An electron outside a charged metal sphere

The sphere has radius a = 7 and charge 2, and the electron has ℓ = 2. At height z, with the centrifugal term included, v = 0.25/z − 0.25/(z + 14) − 6.5/(z + 7)² + 2/(z + 7). In atomic units H = −½ d²/dz² + V on the continuum z > 0, with a hard wall at 0 and V = −v. Enclose E, the lowest level.

Bounds are rounded outwards (lower ones down, upper ones up). Gaps and percentages come from the printed numbers.

Near 0, v ≈ 0.25/z + 53/392, and far out v ≈ 2/(z + 7) − 3/(z + 7)² + 171.5/(z + 7)⁴.

The positive function ψ = z (z + 12)^(3.36) exp(−0.53z) has
  Hψ/ψ = V − 0.14045 + 0.25/z + 2.0608/(z + 12) − 3.9648/(z + 12)².
Interval arithmetic shows that this exceeds −0.142 everywhere, so by Barta's theorem E does too.
Some values, each from the unrounded v:
z | z·v | V | Hψ/ψ
0.1 | 0.264 | −2.64 | −0.132
0.4 | 0.304 | −0.759 | −0.134
1 | 0.382 | −0.382 | −0.137
2 | 0.503 | −0.251 | −0.140
3 | 0.611 | −0.204 | −0.141
4 | 0.707 | −0.177 | −0.141
7 | 0.935 | −0.134 | −0.141
10 | 1.10 | −0.110 | −0.140
20 | 1.41 | −0.0703 | −0.138

Temple's E ≥ ⟨H⟩ − variance/(ρ − ⟨H⟩) needs a floor ρ under all but one level. Counting nodes in a staircase below V gives ρ = −0.0808. The trial φ = z (1 + 0.16z)exp(−0.41z) has Hφ = z (0.00715 − 0.013448z)exp(−0.41z) + (V + 0.25/z)φ, so ⟨H⟩ ≈ 0.04934 − 0.18979 = −0.14045, the first term being kinetic, with variance 8.50e-6. Subtracting 8.50e-6/0.0597 gives E ≥ −0.1406.

Lehmann's and Ritz's bounds from z (1 + (α − 0.25)z)exp(−αz), with a geometric sequence of α chosen afresh in each row. The moments (uncertified) are Ritz's, and the variance is that of the mixture with the highest Temple bound. Gaps are relative to the binding at the best upper bound.
functions | first α | ratio | ⟨z⟩ | ⟨v⟩ | variance | lower | upper | gap/binding | seconds, given the α
1 | 0.41 | – | 4.63 | 0.190 | 8.5e-6 | −0.14060 | −0.14044 | 0.0011 | 0.007
2 | 0.46 | 1.3 | 4.46 | 0.192 | 1.2e-7 | −0.1405526 | −0.1405505 | 1.5e-5 | 0.01
3 | 0.39 | 1.2 | 4.46 | 0.192 | 2.2e-7 | −0.14055149 | −0.14055108 | 2.9e-6 | 0.02
5 | 0.4 | 1.2 | 4.46 | 0.192 | 3.3e-10 | −0.14055125384 | −0.14055125325 | 4.2e-9 | 0.01

So −0.14055125384 ≤ E ≤ −0.14055125325. Half of the variance comes from z < 9.0 with one function, and from z < 14 with 5. Relative to the binding energy, the earlier lower bound falls short of the best upper one by 1.0% (Barta). The state is bound by about 3820 meV, 0.24 nm above the wall on average.

Varying a:
a | lower | upper
2.45 | −0.20183 | −0.20182
4.9 | −0.16331 | −0.16330
7 | −0.14056 | −0.14055
9.8 | −0.12005 | −0.12004
19.6 | −0.08512 | −0.08511